Free energy of the hard-core lattice gas on a three-dimensional net with coordination 2, 4, 5 and 7

The infinite net has sites A, B, C and D in each cell (x,y,z). The bonds are A–A(1,0,0), A–B, A–B(−1,0,0), A–D(0,0,−1), B–B(1,0,0), B–C, B–D, B–D(0,−1,0), C–D and their translates, where a bare letter means cell 0. Each site holds n = 0 or 1 particles. The Boltzmann weight has a factor (1 − nᵢnⱼ) for each bond and (3/2)^nᵢ for each site. Z sums these weights on a box of N sites with free boundaries. Bound p = lim (ln Z)/N, which is −βf per site.

Bounds are rounded outwards (lower ones down, upper ones up). Gaps and percentages come from the printed numbers.

Label sublattices by x mod 2, and give the states 0, 1 independent probabilities (1, 0) on A₀, B and D; (2/5, 3/5) on A₁ and C, which breaks no exclusion. By Gibbs–Bogoliubov, p is at least any state's entropy plus its mean log weight, here 0.2524 + (9/40) ln(3/2), so p ≥ 0.3436.

Order the sites by z, then y, then x, then letter, and write the weight as a product of one factor W per site, which depends on that site and on a few earlier ones, its shield. Summing over the last site turns its W into a number R(shield), and so on backwards, so each site multiplies Z by between min R and max R. Moving a positive factor from some sites in one W to their translates in another leaves p unchanged, and can make R more even. Each site is numbered 0, and its shield 1, 2, … is the first k of its list, but always includes those before the semicolon, with which it interacts.
A: B(−1,0,0), A(−1,0,0), D(0,0,−1); D(0,−1,0), D(1,0,−1), D(1,−1,0), D(2,0,−1), D(2,−1,0), D(3,0,−1), D(3,−1,0)
B: A, B(−1,0,0), D(0,−1,0); D(1,−1,0), D(1,0,−1), D(2,0,−1), D(2,−1,0), D(3,0,−1), D(−1,0,0), D(3,−1,0)
C: B; D(−1,0,0), D(1,1,−1), D(0,1,−1), D(−2,0,0), D(2,1,−1), D(−1,1,−1), D(−3,0,0), D(3,1,−1), D(−2,1,−1)
D: C, B; D(−1,0,0), D(1,1,−1), D(0,1,−1), D(−2,0,0), D(2,1,−1), D(−1,1,−1), D(−3,0,0), D(3,1,−1)
States that break an exclusion within the shield cannot occur, and are left out.

With nothing moved, only the sites that interact with site 0 matter.
A: With the exclusion already obeyed on 1–2, W = (1 − n₀n₁)(1 − n₀n₂)(1 − n₀n₃) · (3/2)^n₀, so R(000) = 1 + 3/2 = 5/2, and otherwise R = 1.
B: With the exclusion already obeyed on 1–2, W = (1 − n₀n₁)(1 − n₀n₂)(1 − n₀n₃) · (3/2)^n₀, so R(000) = 1 + 3/2 = 5/2, and otherwise R = 1.
C: W = (1 − n₀n₁) · (3/2)^n₀, so R(0) = 1 + 3/2 = 5/2, R(1) = 1.
D: With the exclusion already obeyed on 1–2, W = (1 − n₀n₁)(1 − n₀n₂) · (3/2)^n₀, so R(00) = 1 + 3/2 = 5/2, R(01) = R(10) = 1.
Hence 1 × 1 × 1 × 1 ≤ e^(4p) ≤ 5/2 × 5/2 × 5/2 × 5/2, and 0.000 ≤ p ≤ 0.917.

At k = 1, move factors from 2 of A to 0 of A; 1 of A to 0 of B; 3 of A to 0 of D; 2 of B to 0 of B; 1 of C to 0 of B; 2 of D to 0 of B and 1 of D to 0 of C.
A: With the exclusion already obeyed on 1–2, W = (1 − n₀n₁)(1 − n₀n₂)(1 − n₀n₃) · (3/2)^n₀ · (7/10)^(n₀ − n₁ − n₂ − n₃), so R(000) = 1 + 21/20 = 41/20, R(001) = R(010) = R(100) = 10/7, R(011) = R(101) = 100/49.
B: With the exclusion already obeyed on 1–2, W = (1 − n₀n₁)(1 − n₀n₂)(1 − n₀n₃) · (3/2)^n₀ · (7/10)^n₀ · (13/16)^(n₀ − n₂) · (4/7)^n₀ · (14/29)^n₀, so R(000) = 1 + 0.235 = 1.235, R(001) = R(100) = R(101) = 1.000, R(010) = R(011) = 1.231.
C: W = (1 − n₀n₁) · (3/2)^n₀ · (7/4)^n₁ · (14/29)^n₀, so R(0) = 1 + 21/29 = 50/29, R(1) = 7/4.
D: With the exclusion already obeyed on 1–2, W = (1 − n₀n₁)(1 − n₀n₂) · (3/2)^n₀ · (7/10)^n₀ · (29/14)^(n₁ + n₂), so R(00) = 1 + 21/20 = 41/20, R(01) = R(10) = 29/14.
Hence, rounding outwards, 10/7 × 1.000 × 50/29 × 41/20 ≤ e^(4p) ≤ 41/20 × 1.236 × 7/4 × 29/14, and 0.404 ≤ p ≤ 0.555.

Next, arbitrary moved factors are optimized for each side separately, the lower one by a local search. The upper bound is then the Markov entropy decomposition, which replaces the entropy per site by that of a site given its shield. Gaps are relative to Δ ≈ 0.492, the midpoint of the best bounds.
k | shield states | p ≥ | p ≤ | gap/Δ | time
1 | 17 | 0.477 | 0.526 | 10% | 0.09 s
2 | 19 | 0.477 | 0.526 | 10% | 0.08 s
3 | 26 | 0.477 | 0.526 | 10% | 0.07 s
4 | 52 | 0.477 | 0.519 | 8.5% | 0.09 s
6 | 208 | 0.484 | 0.499 | 3.0% | 0.2 s
8 | 832 | 0.4899 | 0.4953 | 1.1% | 0.9 s
10 | 3,200 | 0.4904 | 0.4939 | 0.71% | 17 s

The Bethe approximation, 0.5058, lies 2.4% of Δ above the best upper bound. At k = 6, the upper bound is 0.917 with nothing moved, 0.526 with one-site factors, 0.500 with pairs and 0.499 with triples, as with all factors.

The local distribution that attains the k = 10 upper bound has, uncertified, ⟨nᵢ⟩ = 0.245, against 0.225 in the product state. With the weight (3/2)^(nᵢ) changed to w^(nᵢ), the bounds on p are these.
w | product state ≥ | k = 6 ≥ | k = 6 ≤
8/7 | 0.285 | 0.422 | 0.434
5/4 | 0.303 | 0.442 | 0.455
4/3 | 0.317 | 0.457 | 0.470
3/2 | 0.343 | 0.484 | 0.499
5/3 | 0.367 | 0.509 | 0.525
2 | 0.411 | 0.554 | 0.573
3 | 0.519 | 0.660 | 0.686